Replacing the long-range repulsion in a C₁₁H₁₁ radical with one hexagon by a short-range lower bound

The molecule is C₁₁H₁₁, with the SMILES [CH2]C1=CC(=CC=C)C=CC1=C. Its 11 carbons, numbered in that order, have one π orbital each, and the 11 bonds are 1–2–…–7, 8–9–10–11, 2–10 and 4–8. The Hamiltonian is H = −t Σ hᵢⱼ + U Σ nᵢ↑nᵢ↓ + Σ Vᵢⱼ(nᵢ − 1)(nⱼ − 1), where hᵢⱼ = Σσ (c†ᵢσ cⱼσ + h.c.) hops along a bond. Here t = 2.4 eV and U = 11.26 eV. The geometry is idealized as flat, with bonds of 1.4 Å, regular rings, radial bonds from the rings and 120° angles in the chains; 3–4–5–6 and 4–5–6–7 are trans. The last sum has each pair of atoms once. At r Å apart, Vᵢⱼ is Ohno's form U/√(1 + (Ur/14.4)²) rounded to 0.01 eV, which at the shortest distances gives 7.59 eV at 1.40 Å, 5.25 eV at 2.425 Å and 4.68 eV at 2.80 Å.

E₀ is the lowest energy of this finite Pariser–Parr–Pople model with 11 π electrons. How much of the repulsion can a short-range model keep, while staying below it as an operator?

Bounds are rounded outwards (lower ones down, upper ones up), and the uniform repulsion W is rounded down. Errors come from the printed numbers.

Up to one-body terms the repulsion is ½Σᵢⱼ Vᵢⱼnᵢnⱼ, with Vᵢᵢ = U. Some of its rows are:
atom 1: 11.26, 7.59, 5.25, 3.67, 2.87, 2.31, 1.95, 3.28, 3.67, 5.25, 4.68
atom 2: 7.59, 11.26, 7.59, 5.25, 3.67, 2.87, 2.31, 4.68, 5.25, 7.59, 5.25
atom 3: 5.25, 7.59, 11.26, 7.59, 5.25, 3.67, 2.87, 5.25, 4.68, 5.25, 3.67
atom 4: 3.67, 5.25, 7.59, 11.26, 7.59, 5.25, 3.67, 7.59, 5.25, 4.68, 3.28
atom 5: 2.87, 3.67, 5.25, 7.59, 11.26, 7.59, 5.25, 5.25, 3.67, 3.28, 2.51
atom 6: 2.31, 2.87, 3.67, 5.25, 7.59, 11.26, 7.59, 4.68, 3.28, 2.77, 2.20

Put xᵢ = nᵢ − 1, so that Σxᵢ = 0; all eigenvalues below are on such neutral vectors. If V − W is positive semidefinite on them, dropping ½x·(V − W)x can only lower the energy. This is Onsager's argument, and it leaves the repulsion W and a one-body potential. The simpler model's ground state, tried in the full H, also gives an upper bound. A uniform on-site W can be as large as V's least eigenvalue, 1.691 eV, whose charge pattern is (0.13, −0.46, 0.34, −0.42, 0.17, −0.09, 0.01, 0.33, −0.32, 0.47, −0.15). With W = 1.69 eV, the dropped term's mean in H's numerical ground state is spread over V's eigenvectors as follows.

eigenvalue v | ⟨x²⟩ along it | ½(v − 1.69)⟨x²⟩
1.691 | 0.7234 | 0.0004
2.168 | 0.5910 | 0.141
2.847 | 0.5512 | 0.319
2.986 | 0.5737 | 0.372
4.166 | 0.4453 | 0.551
5.121 | 0.3431 | 0.589
6.152 | 0.2334 | 0.521
10.612 | 0.1287 | 0.574
11.010 | 0.1341 | 0.625
19.422 | 0.0587 | 0.520

A small semidefinite program then chooses, for each of three ranges, a W that is positive semidefinite on neutral vectors and makes that mean nearly least, and V − W ⪰ 0 is checked exactly after rounding. The longest-ranged W is not shown. The table has each entry where some W isn't 0.

atom or pair | V | W on-site | W up to one bond
1 | 11.26 | 4.81 | 5.20
2 | 11.26 | 0.20 | 4.21
3 | 11.26 | 3.71 | 3.73
4 | 11.26 | 0.13 | 4.27
5 | 11.26 | 3.93 | 3.27
6 | 11.26 | 0.46 | 4.46
7 | 11.26 | 5.95 | 7.55
8 | 11.26 | 2.25 | 5.07
9 | 11.26 | 2.78 | 3.75
10 | 11.26 | 0.27 | 4.45
11 | 11.26 | 5.10 | 5.63
1–2 | 7.59 | 0 | 1.40
2–3 | 7.59 | 0 | 1.19
2–10 | 7.59 | 0 | 1.43
3–4 | 7.59 | 0 | 1.23
4–5 | 7.59 | 0 | 1.24
4–8 | 7.59 | 0 | 1.64
5–6 | 7.59 | 0 | 0.60
6–7 | 7.59 | 0 | 2.73
8–9 | 7.59 | 0 | 1.53
9–10 | 7.59 | 0 | 1.14
10–11 | 7.59 | 0 | 1.79

Each interacting model's energy is certified by Barta's inequality in Lieb's cone of spin-reflection-positive states, in about 0.8 s. The best determinant found gives −21.499 eV, which is 1.355 eV above the last row's upper bound. Errors are measured from that bound, as shares of this correlation energy.

W | largest eigenvalue of V − W | dropped term's mean in H's state | Σ⟨nᵢ↑nᵢ↓⟩ in the simpler model | E₀ ≥ | E₀ ≤ | lower bound's error
none (Hartree) | 19.42 | 7.409 | 2.69 | −32.207 | −20.387 | 690%
uniform on-site | 17.73 | 4.212 | 2.36 | −27.941 | −21.626 | 375%
on-site | 16.91 | 2.899 | 2.11 | −26.268 | −22.168 | 252%
up to one bond | 12.12 | 1.424 | 2.05 | −24.445 | −22.636 | 117%
up to two bonds | 6.51 | 0.738 | 1.97 | −23.644 | −22.793 | 58%
all of V | 0.00 | 0.000 | 1.89 | −22.855 | −22.854 | –

Cutting V off in the fluctuations x, while keeping the one-body potential, isn't safe. Taking U alone or U and the bonds' Vᵢⱼ as W leaves least eigenvalues of −9.57 and −11.18 eV in V − W, and gives energies of about −13.200 and −29.069 eV, the first of which is above E₀.